Which occupied and virtual blocks of T1 and T2 matter: 10 electrons in 8 orbitals of methaneselenol with its Se–H6 bond stretched to 1.70 Å

Methaneselenol (CH₄Se, SMILES C[SeH]), with its Se–H6 bond stretched from 1.45 to 1.70 Å. Bond lengths in Å: C–Se 1.96; C–H3 1.09. We keep 10 electrons in 8 localized RHF/def2-SVP orbitals, and freeze the other 34. Filled in the mean field: 1 = s(Se), 2 = σ(C–H3), 3 = σ(C–Se), 4 = p(Se), 5 = σ(Se–H6). Empty: 6 = σ*(Se–H6), 7 = σ*(C–Se), 8 = σ*(C–H3).

H = Σ h_pq E_pq + ½ Σ (pq|rs)(E_pq E_rs − δ_qr E_ps), where E_pq = a_p†a_q + b_p†b_q, and a and b annihilate up and down electrons. Our bounds are for this finite model, defined by these rounded integrals, with h_pq = h_qp, (pq|rs) = (qp|rs) = (rs|pq) and all others zero. Repulsion integrals under 12 were replaced by their mean field. All energies are in millihartree.
h11 = −3621, h22 = −3351, h33 = −3855, h44 = −3279, h55 = −3363, h66 = −2908, h77 = −3163, h88 = −2462, h12 = 8, h13 = −214, h15 = −195, h16 = −83, h17 = 184, h23 = −133, h24 = −34, h25 = −16, h26 = 12, h27 = −130, h28 = −246, h34 = −25, h35 = −82, h36 = −41, h37 = 85, h38 = −46, h48 = −7, h56 = −340, h57 = 72, h67 = 33, h68 = −23, h78 = −20
(11|11) = 521, (11|22) = 195, (11|33) = 333, (11|44) = 419, (11|55) = 324, (11|66) = 348, (11|77) = 342, (11|88) = 195, (22|22) = 699, (22|33) = 375, (22|44) = 217, (22|55) = 205, (22|66) = 202, (22|77) = 375, (22|88) = 633, (33|33) = 563, (33|44) = 348, (33|55) = 302, (33|66) = 304, (33|77) = 482, (33|88) = 376, (44|44) = 424, (44|55) = 333, (44|66) = 333, (44|77) = 332, (44|88) = 215, (55|55) = 527, (55|66) = 472, (55|77) = 291, (55|88) = 201, (66|66) = 468, (66|77) = 294, (66|88) = 199, (77|77) = 463, (77|88) = 379, (88|88) = 628
(13|13) = 21, (14|14) = 82, (15|15) = 24, (16|16) = 46, (17|17) = 42, (23|23) = 16, (27|27) = 19, (28|28) = 151, (34|34) = 21, (37|37) = 120, (38|38) = 15, (45|45) = 18, (46|46) = 17, (47|47) = 17, (56|56) = 129, (67|67) = 13, (78|78) = 19
(11|16) = −18, (11|17) = 20, (11|27) = 15, (11|28) = 20, (11|37) = −80, (11|48) = −12, (11|56) = 84, (11|67) = 19, (22|17) = −37, (22|23) = 17, (22|26) = −12, (22|34) = 12, (22|37) = 113, (22|38) = 23, (22|48) = 15, (22|56) = 15, (22|57) = −15, (22|67) = −12, (33|13) = 38, (33|17) = −60, (33|23) = 22, (33|27) = 24, (33|28) = 77, (33|37) = 49, (33|56) = 57, (33|57) = −21, (33|67) = −12, (44|13) = 17, (44|15) = 15, (44|17) = −12, (44|27) = 14, (44|28) = 20, (44|37) = −62, (44|56) = 65, (55|15) = 38, (55|16) = 57, (55|27) = 12, (55|28) = 13, (55|35) = 13, (55|36) = 21, (55|37) = −51, (55|56) = −58, (55|67) = −13, (66|15) = 19, (66|16) = 35, (66|27) = 12, (66|28) = 15, (66|36) = 13, (66|37) = −52, (66|56) = −59, (77|13) = 18, (77|17) = −36, (77|23) = 15, (77|27) = 16, (77|28) = 85, (77|37) = 58, (77|56) = 54, (77|57) = −14, (88|17) = −38, (88|37) = 117, (88|38) = 16, (88|48) = 16, (88|56) = 16, (88|57) = −15
(13|17) = −27, (14|34) = 18, (14|45) = 15, (14|46) = 12, (14|47) = −14, (15|16) = 31, (16|17) = 14, (16|56) = −12, (23|27) = 15, (23|38) = 12, (23|78) = 13, (27|38) = 12, (27|78) = 16, (28|37) = 44, (34|47) = −16, (37|56) = −20, (38|78) = 16, (45|46) = 15

We want the energy E of the lowest singlet to within 0.07, using only some blocks of the three-index conditions. A block takes each factor from one class of the mean field's orbitals: occupied (o), {1,2,3,4,5}; virtual (v), {6,7,8}. The variational 2-RDM (two-electron reduced density matrix) lower bound, or bootstrap, is a semidefinite program. Its unknowns are the one- and two-body moments (expectation values), and it minimizes ⟨H⟩ under conditions that the true state meets. The moments that it finds, the minimizer, need not be those of any state. They can be taken real, and averaged over spin rotations. We start with the sum rules ⟨N⟩ = 10, ⟨E_pq N⟩ = 10⟨E_pq⟩ and ⟨S²⟩ = 0, and with ⟨O†O⟩ ≥ 0 for every O that removes two electrons (the P condition), adds two (Q) or moves one (G). At each step we try further conditions, shortlist them, and from that list keep the cheapest that meets the target, or else the cheapest that gains at least half as much as the best. A new block can be a matrix of its own, or share one with other blocks, which adds the entries between them. If it joins the last matrix that we kept, we count only the rise in cost.

For orbital 1, say, α1 = a1†a1, β1 = b1†b1, α1′ = 1 − α1, n1 = E11, m1 = 2 − n1, and z1 and d1 project on zero and double occupation. A configuration lists the number of electrons in each orbital. The upper bound comes from a trial state, here the lowest singlet eigenvector, at −20417.741. Its main configurations, with their weights rounded down, are 22222000 95.2%, 22220200 2.0%, 22022020 1.0%, 20222002 0.73%, 12221200 0.21%, 21122011 0.18%. Numbers are computed in floating point unless they are called proved. Proved bounds are rounded outwards. Unproved energies and gains can be off by 1 in their last digit, as we round them so that they add up. Working uses the printed numbers, an expectation value given without working uses the unrounded moments, and a 0 may be a small number rounded.

Step 1. P, Q and G give −20420.077, which leaves a gap of 2.336. We show a few of the moments, rounded, in units of 10⁻⁵. We mostly pick ones that differ a lot from the trial state's, or that a test below depends on.
moment | meaning | trial state | minimizer
z2 | σ(C–H3) empty | 779 | 869
m2n7 | holes in σ(C–H3) times electrons in σ*(C–Se) | 310 | 1020
m2n8 | holes in σ(C–H3) times electrons in σ*(C–H3) | 3271 | 3576
m3n6 | holes in σ(C–Se) times electrons in σ*(Se–H6) | 210 | 3843
n6n7 | electrons in σ*(Se–H6) times electrons in σ*(C–Se) | 236 | 4476
E73² | a pair from σ(C–Se) to σ*(C–Se) | −20412 | −21304
E32E87 | electrons from σ(C–H3) to σ(C–Se) and from σ*(C–Se) to σ*(C–H3) | −1415 | −1728
Against the trial state, the minimizer changes the terms of H that move no electrons by +3.88. Among the others, it saves most on moving a pair from σ(C–Se) to σ*(C–Se) (−1.07), then a pair from σ(C–H3) to σ*(C–H3) (−1.05), then two electrons from σ(C–H3) and σ(C–Se) to σ*(C–Se) and σ*(C–H3) (−0.56).
With K = n6 + n7 + n8 electrons excited, ⟨K(K − 1)⟩/⟨K⟩ would be 1 for double excitations alone. It is 1.06 in the trial state and 2.29 in the minimizer, whose excitations come in larger bunches.

To find the numbered tests, we scan thousands of simple three-index inequalities at the minimizer, and pick a few that it breaks, favouring short ones with a large estimated gain.

Erdahl's T2 condition is ⟨O†O + OO†⟩ ≥ 0 for any sum O of products of a creator followed by two annihilators. The three-body terms cancel.
(1) This tests the amplitude for moving two electrons from σ(C–H3) and σ*(C–Se) to σ(C–Se) and σ*(C–H3) with the T2 operators u = b2†a2a8 and v = b3†a2a7, writing (u,v) for ⟨u†v + vu†⟩.
(u,u) = ⟨α2β2′α8 + α2′β2α8′⟩ = ⟨α2′ − α2′β2′ − α2′α8 + β2′α8⟩ = 940 − 869 − 926 + 862 = 7
(v,v) = ⟨α2β3′α7 + α2′β3α7′⟩ = ⟨α2′ − α2′β3′ − α2′α7 + β3′α7⟩ = 940 − 244 − 220 + 1244 = 1720
(u,v) = ⟨−a8†b3†b2a7⟩ = 319
For O = 6u − v, (O,O) = 36(7) + 1720 − 12(319) = −1856, which is impossible. The trial state gives 488.

T1 is like T2, but for products of three annihilators.
(2) This tests the spins and occupations of σ(C–H3), σ*(C–Se) and σ*(C–H3) with the T1 operators u = a2b7a8 and v = b2a7a8.
(u,u) = ⟨α2β7α8 + α2′β7′α8′⟩ = ⟨α2′ − α2′β7 − α2′α8 + β7α8⟩ = 940 − 290 − 926 + 255 = −21, which is already impossible
(v,v) = ⟨β2α7α8 + β2′α7′α8′⟩ = ⟨β2′ − β2′α7 − β2′α8 + α7α8⟩ = 940 − 290 − 862 + 174 = −38, which is already impossible
(u,v) = ⟨−a2†b7†b2a7⟩ = 69
For O = u − v, (O,O) = −21 + (−38) − 2(69) = −197, which is impossible. The trial state gives 3.5.

A condition's cost is its number of Lagrange multipliers: one for an equation or inequality, and r(r + 1)/2 for each spin block with r rows, which makes 6304 for P, Q and G. Its least eigenvalue is that of its matrix at the current minimizer, in the moments' units, with a row for each distinct product of operators. Its gain is the rise in the bound when we add it and solve again.
condition | cost | least eigenvalue | gain
T1 on ooo | 875 | 96453 | 0.000
T1 on oov | 3315 | −291 | 0.387
T1 on ovv | 1155 | −225 | 0.367
T1 on vvv | 37 | 96172 | 0.000
T2 on o†oo | 9150 | −101 | 0.064
T2 on o†ov | 14175 | −266 | 0.735
T2 on o†vv | 1155 | 96242 | 0.000
T2 on v†oo | 3315 | 96339 | 0.000
T2 on v†ov | 5130 | −335 | 0.546
T2 on v†vv | 423 | −281 | 0.078
We keep T1 on oov, and the gap falls to 1.949.

Step 2. The unit is now 10⁻⁴.
moment | meaning | trial state | minimizer
m2m3 | holes in σ(C–H3) times holes in σ(C–Se) | 25 | 80
m2n7 | holes in σ(C–H3) times electrons in σ*(C–Se) | 31 | 92
m3n6 | holes in σ(C–Se) times electrons in σ*(Se–H6) | 21 | 320
n6n7 | electrons in σ*(Se–H6) times electrons in σ*(C–Se) | 24 | 390
E82² | a pair from σ(C–H3) to σ*(C–H3) | −1742 | −1784
⟨K(K − 1)⟩/⟨K⟩ is 2.13, against 1.06 in the trial state.

(3) This tests the amplitude for moving a pair from σ(C–H3) to σ(C–Se) with the T2 operators u = b3†a2a8 and v = b2†a3a8.
(u,u) = ⟨α2β3′α8 + α2′β3α8′⟩ = ⟨α2′ − α2′β3′ − α2′α8 + β3′α8⟩ = 93 − 24 − 90 + 17 = −4, which is already impossible
(v,v) = ⟨β2′α3α8 + β2α3′α8′⟩ = ⟨α3′ − β2′α3′ + β2′α8 − α3′α8⟩ = 132 − 24 + 84 − 12 = 180
(u,v) = ⟨−a3†b3†b2a2⟩ = −21
For O = 10u + v, (O,O) = 100(−4) + 180 + 20(−21) = −640, which is impossible. The trial state gives 29.4.

(4) This tests the amplitude for moving two electrons from σ(C–H3) and σ*(C–Se) to σ(C–Se) and σ*(C–H3) with the T1 operators u = a2b7a8 and v = a3a8b8.
(u,u) = ⟨α2β7α8 + α2′β7′α8′⟩ = ⟨α2′ − α2′β7 − α2′α8 + β7α8⟩ = 93 − 27 − 90 + 17 = −7, which is already impossible
(v,v) = ⟨α3α8β8 + α3′α8′β8′⟩ = ⟨α3′ − α3′α8 − α3′β8 + α8β8⟩ = 132 − 12 − 17 + 83 = 186
(u,v) = ⟨−a3†b8†b7a2⟩ = 32
For O = 6u − v, (O,O) = 36(−7) + 186 − 12(32) = −450, which is impossible. The trial state gives 19.

From here on we list a block on its own only if its least eigenvalue is negative, and among the six lowest for single blocks. We try only a few shared matrices: up to five that add a block to the last matrix that we kept and, from step 3, up to two that pair new blocks of the other type, T1 or T2. Where there are more to choose from, we compare their least eigenvalues, and favour low ones. We solve with 12 conditions, and list 8.
condition | cost | least eigenvalue | gain
T1 on ovv | 1155 | −16 | 0.381
T2 on o†oo | 9150 | −2.9 | 0.024
T2 on o†ov | 14175 | −16 | 0.535
T2 on v†ov | 5130 | −12 | 0.229
T2 on v†vv | 423 | −4.0 | 0.002
T1 on oov and ooo in one matrix | 4175 | −1.6 | 0.030
T1 on oov and ovv in one matrix | 4980 | −18 | 0.679
T1 on oov and vvv in one matrix | 667 | −26 | 0.079
The last addition has cut the gain of T2 on v†vv from 0.078 to 0.002. We keep T1 on ovv, and the gap falls to 1.568.

Step 3. The unit is now 10⁻⁵.
moment | meaning | trial state | minimizer
m2m3 | holes in σ(C–H3) times holes in σ(C–Se) | 249 | 477
m2n7 | holes in σ(C–H3) times electrons in σ*(C–Se) | 310 | 794
m5n7 | holes in σ(Se–H6) times electrons in σ*(C–Se) | 201 | 3166
n6n7 | electrons in σ*(Se–H6) times electrons in σ*(C–Se) | 236 | 3749
E72E83 | electrons from σ(C–H3) to σ*(C–Se) and from σ(C–Se) to σ*(C–H3) | 107 | −636
⟨K(K − 1)⟩/⟨K⟩ is 2.20, against 1.06 in the trial state.

(5) This tests the amplitude for moving two electrons from σ(C–Se) and σ*(C–Se) to σ(C–H3) and σ*(C–H3) with the T2 operators u = b3†a2a8 and v = b8†a7a8.
(u,u) = ⟨α2β3′α8 + α2′β3α8′⟩ = ⟨α2′ − α2′β3′ − α2′α8 + β3′α8⟩ = 927 − 158 − 886 + 133 = 16
(v,v) = ⟨α7α8β8′ + α7′α8′β8⟩ = ⟨β8 + α7α8 − α7β8 − α8β8⟩ = 914 + 143 − 224 − 809 = 24
(u,v) = ⟨−a2†b8†b3a7⟩ = 31
For O = u − v, (O,O) = 16 + 24 − 2(31) = −22, which is impossible. The trial state gives 8.4.

(6) This tests the amplitude for moving an electron from σ(C–Se) to σ*(C–Se) with the T1 operators u = a2a7a8, v = a2a3a8 and w = a2a5a7.
(u,u) = ⟨α2α7α8 + α2′α7′α8′⟩ = ⟨α2′ − α2′α7 − α2′α8 + α7α8⟩ = 927 − 181 − 886 + 143 = 3
(v,v) = ⟨α2α3α8 + α2′α3′α8′⟩ = ⟨α8 + α2′α3′ − α2′α8 − α3′α8⟩ = 914 + 80 − 886 − 97 = 11
(w,w) = ⟨α2α5α7 + α2′α5′α7′⟩ = ⟨α7 + α2′α5′ − α2′α7 − α5′α7⟩ = 1551 + 469 − 181 − 825 = 1014
(u,v) = ⟨−a7†a3α2′ + a7†a3α8⟩ = −(−4) + (−19) = −15
(u,w) = ⟨a8†a5α2′ − a8†a5α7⟩ = −4 − (−79) = 75
(v,w) = ⟨a3†a8†a7a5⟩ = 2
For O = 20u + 13v − w, (O,O) = 400(3) + 169(11) + 1014 + 520(−15) − 40(75) − 26(2) = −6779, which is impossible. The trial state gives 1655.

We solve with 12 conditions, and list 8.
condition | cost | least eigenvalue | gain
T2 on o†oo | 9150 | −37 | 0.014
T2 on o†ov | 14175 | −78 | 0.260
T2 on v†ov | 5130 | −76 | 0.131
T2 on v†vv | 423 | −54 | 0.008
T1 on ovv and ooo in one matrix | 2825 | −356 | 0.344
T1 on ovv and vvv in one matrix | 412 | −7.7 | 0.006
T2 on o†vv and v†ov in one matrix | 11010 | −800 | 0.292
T2 on o†ov and v†oo in one matrix | 30990 | −792 | 0.595
We keep T1 on ovv and ooo in one matrix, and the gap falls to 1.224.

Step 4. The unit is now 10⁻⁴.
moment | meaning | trial state | minimizer
d6 | σ*(Se–H6) doubly occupied | 251 | 261
m3m5 | holes in σ(C–Se) times holes in σ(Se–H6) | 19 | 152
m3n6 | holes in σ(C–Se) times electrons in σ*(Se–H6) | 21 | 183
n6n7 | electrons in σ*(Se–H6) times electrons in σ*(C–Se) | 24 | 221
E72E83 | electrons from σ(C–H3) to σ*(C–Se) and from σ(C–Se) to σ*(C–H3) | 11 | −41
Against the trial state, the minimizer changes the terms of H that move no electrons by +3.26. Among the others, it saves most on moving two electrons from σ(C–H3) and σ(C–Se) to σ*(C–Se) and σ*(C–H3) (−0.48), then a pair from σ(C–Se) to σ*(C–Se) (−0.37), then a pair from s(Se) to σ*(Se–H6) (−0.35).
⟨K(K − 1)⟩/⟨K⟩ is 1.80, against 1.06 in the trial state.

(7) This tests the amplitude for moving an electron from σ(C–Se) to σ*(Se–H6) with the T2 operators u = b6†a5a6, v = b3†a5a6 and w = b5†a5a6.
(u,u) = ⟨α5α6β6′ + α5′α6′β6⟩ = ⟨α6 − α5′α6 + α5′β6 − α6β6⟩ = 267 − 234 + 232 − 261 = 4
(v,v) = ⟨β3′α5α6 + β3α5′α6′⟩ = ⟨α5′ − β3′α5′ + β3′α6 − α5′α6⟩ = 235 − 38 + 44 − 234 = 7
(w,w) = ⟨α5β5′α6 + α5′β5α6′⟩ = ⟨α5′ − α5′β5′ − α5′α6 + β5′α6⟩ = 235 − 218 − 234 + 232 = 15
(u,v) = ⟨b6†b3α5′ − b6†b3α6⟩ = 6 − (−3) = 9
(u,w) = ⟨b6†b5α5′ − b6†b5α6⟩ = −2 − 6 = −8
(v,w) = ⟨b5†b3α5′ − b5†b3α6⟩ = 10 − 11 = −1
For O = 2u − v + w, (O,O) = 4(4) + 7 + 15 − 4(9) + 4(−8) − 2(−1) = −28, which is impossible. The trial state gives 9.8.

We solve with 10 conditions, and list 7.
condition | cost | least eigenvalue | gain
T2 on o†oo | 9150 | −2.4 | 0.006
T2 on o†ov | 14175 | −3.5 | 0.083
T2 on v†ov | 5130 | −6.9 | 0.092
T2 on v†vv | 423 | −4.8 | 0.011
T1 on ovv, ooo and vvv in one matrix | 742 | −1.3 | 0.016
T2 on o†ov and v†oo in one matrix | 30990 | −30 | 0.327
T2 on o†vv and v†ov in one matrix | 11010 | −22 | 0.192
We keep T2 on o†vv and v†ov in one matrix, and the gap falls to 1.032.

Step 5. The unit is now 10⁻⁵.
moment | meaning | trial state | minimizer
m2n8 | holes in σ(C–H3) times electrons in σ*(C–H3) | 3271 | 3372
m3n6 | holes in σ(C–Se) times electrons in σ*(Se–H6) | 210 | 1376
n6n7 | electrons in σ*(Se–H6) times electrons in σ*(C–Se) | 236 | 1699
E82n8 | an electron from σ(C–H3) to σ*(C–H3), times electrons in σ*(C–H3) | 36 | 98
E82E73 | electrons from σ(C–H3) to σ*(C–H3) and from σ(C–Se) to σ*(C–Se) | −7505 | −7901
⟨K(K − 1)⟩/⟨K⟩ is 1.46, against 1.06 in the trial state.

(8) This tests the amplitude for moving a pair from σ(C–H3) to σ(C–Se) with the T1 operators u = a2b2a8, v = a2a8b8 and w = a3b3a8.
(u,u) = ⟨α2β2α8 + α2′β2′α8′⟩ = ⟨α8 + α2′β2′ − α2′α8 − β2′α8⟩ = 910 + 803 − 878 − 808 = 27
(v,v) = ⟨α2α8β8 + α2′α8′β8′⟩ = ⟨α2′ − α2′α8 − α2′β8 + α8β8⟩ = 926 − 878 − 808 + 798 = 38
(w,w) = ⟨α3β3α8 + α3′β3′α8′⟩ = ⟨α8 + α3′β3′ − α3′α8 − β3′α8⟩ = 910 + 1098 − 86 − 119 = 1803
(u,v) = ⟨b8†b2α2′ − b8†b2α8⟩ = 31 − 49 = −18
(u,w) = ⟨a3†b3†b2a2⟩ = 209
(v,w) = ⟨−a2†b8†b3a3⟩ = 9
For O = 9u + 4v − w, (O,O) = 81(27) + 16(38) + 1803 + 72(−18) − 18(209) − 8(9) = −532, which is impossible. The trial state gives 566.

We solve with 9 conditions, and list 6.
condition | cost | least eigenvalue | gain
T2 on o†oo | 9150 | −26 | 0.005
T2 on o†ov | 14175 | −23 | 0.022
T2 on o†vv, v†ov and o†oo in one matrix | 29025 | −165 | 0.344
T2 on o†vv, v†ov and o†ov in one matrix | 38925 | −100 | 0.363
T2 on o†vv, v†ov and v†oo in one matrix | 15240 | −16 | 0.040
T2 on o†vv, v†ov and v†vv in one matrix | 4608 | −65 | 0.049
We keep T2 on o†vv, v†ov and o†oo in one matrix, and the gap falls to 0.688.

Step 6.
moment | meaning | trial state | minimizer
z4 | p(Se) empty | 51 | 70
m5n7 | holes in σ(Se–H6) times electrons in σ*(C–Se) | 201 | 503
n6n7 | electrons in σ*(Se–H6) times electrons in σ*(C–Se) | 236 | 708
E73 | an electron from σ(C–Se) to σ*(C–Se) | 228 | 179
E65m4 | an electron from σ(Se–H6) to σ*(Se–H6), times holes in p(Se) | 2 | 23

(9) This tests the amplitude for moving an electron from σ(Se–H6) to σ*(Se–H6) with the T2 operators u = b4†a4a5 and v = b4†a4a6.
(u,u) = ⟨α4β4′α5 + α4′β4α5′⟩ = ⟨β4′ − α4′β4′ + α4′α5′ − β4′α5′⟩ = 1.5
(v,v) = ⟨α4β4′α6 + α4′β4α6′⟩ = ⟨α4′ − α4′β4′ − α4′α6 + β4′α6⟩ = −0.6, which is already impossible
(u,v) = ⟨−a6†a5α4′ + a6†a5β4′⟩ = 5.6
For O = u − v, (O,O) = 1.5 + (−0.6) − 2(5.6) = −10.3, which is impossible. The trial state gives 1.39.

We solve with 7 conditions, and list 4.
condition | cost | least eigenvalue | gain
T2 on o†ov | 14175 | −2.8 | 0.002
T2 on o†vv, v†ov, o†oo and o†ov in one matrix | 61425 | −82 | 0.427
T2 on o†vv, v†ov, o†oo and v†oo in one matrix | 26115 | −9.9 | 0.060
T2 on o†vv, v†ov, o†oo and v†vv in one matrix | 8433 | −27 | 0.053
We keep T2 on o†vv, v†ov, o†oo and o†ov in one matrix, and the gap falls to 0.261.

Step 7.
moment | meaning | trial state | minimizer
m2n8 | holes in σ(C–H3) times electrons in σ*(C–H3) | 3271 | 3294
m3n6 | holes in σ(C–Se) times electrons in σ*(Se–H6) | 210 | 293
n6n7 | electrons in σ*(Se–H6) times electrons in σ*(C–Se) | 236 | 357
E73n8 | an electron from σ(C–Se) to σ*(C–Se), times electrons in σ*(C–H3) | 2 | −26
E82E73 | electrons from σ(C–H3) to σ*(C–H3) and from σ(C–Se) to σ*(C–Se) | −7505 | −7704
Against the trial state, the minimizer changes the terms of H that move no electrons by +0.784. Among the others, it saves most on moving two electrons from σ(C–H3) and σ(C–Se) to σ*(C–Se) and σ*(C–H3) (−0.165), then an electron from σ(C–Se) to σ*(C–Se) (−0.130), then an electron from σ(Se–H6) to σ*(Se–H6) (−0.092).

(10) This tests the amplitude for moving an electron from σ(C–Se) to σ*(C–Se) with the T1 operators u = a2a3a8 and v = a2a7a8.
(u,u) = ⟨α2α3α8 + α2′α3′α8′⟩ = ⟨α8 + α2′α3′ − α2′α8 − α3′α8⟩ = 4.1
(v,v) = ⟨α2α7α8 + α2′α7′α8′⟩ = ⟨α2′ − α2′α7 − α2′α8 + α7α8⟩ = 1.2
(u,v) = ⟨−a7†a3α2′ + a7†a3α8⟩ = −4.8
For O = u + v, (O,O) = 4.1 + 1.2 + 2(−4.8) = −4.3, which is impossible. The trial state gives 2.23.

We solve with 5 conditions, and list 2.
condition | cost | least eigenvalue | gain
T2 on o†vv, v†ov, o†oo, o†ov and v†oo in one matrix | 39615 | −19 | 0.113
T2 on o†vv, v†ov, o†oo, o†ov and v†vv in one matrix | 13158 | −7.8 | 0.107
We keep T2 on o†vv, v†ov, o†oo, o†ov and v†vv in one matrix, and the gap falls to 0.154.

We stop here, at our limit of seven steps.

T2′ extends T2 by letting each of its two squares add its own single annihilators, on any of the same orbitals, to O.
These seven additions cost 121913, and fall short of the target. Leaving out each matrix in turn would lose 0.000, 0.014 and 1.070. For comparison, P, Q and G would leave 0.766 with all of T1 at a cost of 15792, or 0.047 with all of T2′ at a cost of 164856.

For the conditions that we kept, the Lagrange multipliers write H as a constant plus terms with nonnegative expectation values (a sum-of-squares certificate, too long to print). Rounding them and the trial state, checking in exact arithmetic and rounding the result outwards proves −20417.895 ≤ E ≤ −20417.740.
Evaluating the certificate in the trial state shows where the remaining gap is, rounded so as to add up: 0.001 in P, 0.007 in Q, 0.039 in G, 0.006 in T1 on ovv and ooo in one matrix and 0.101 in T2 on o†vv, v†ov, o†oo, o†ov and v†vv in one matrix. The other condition has under 0.001.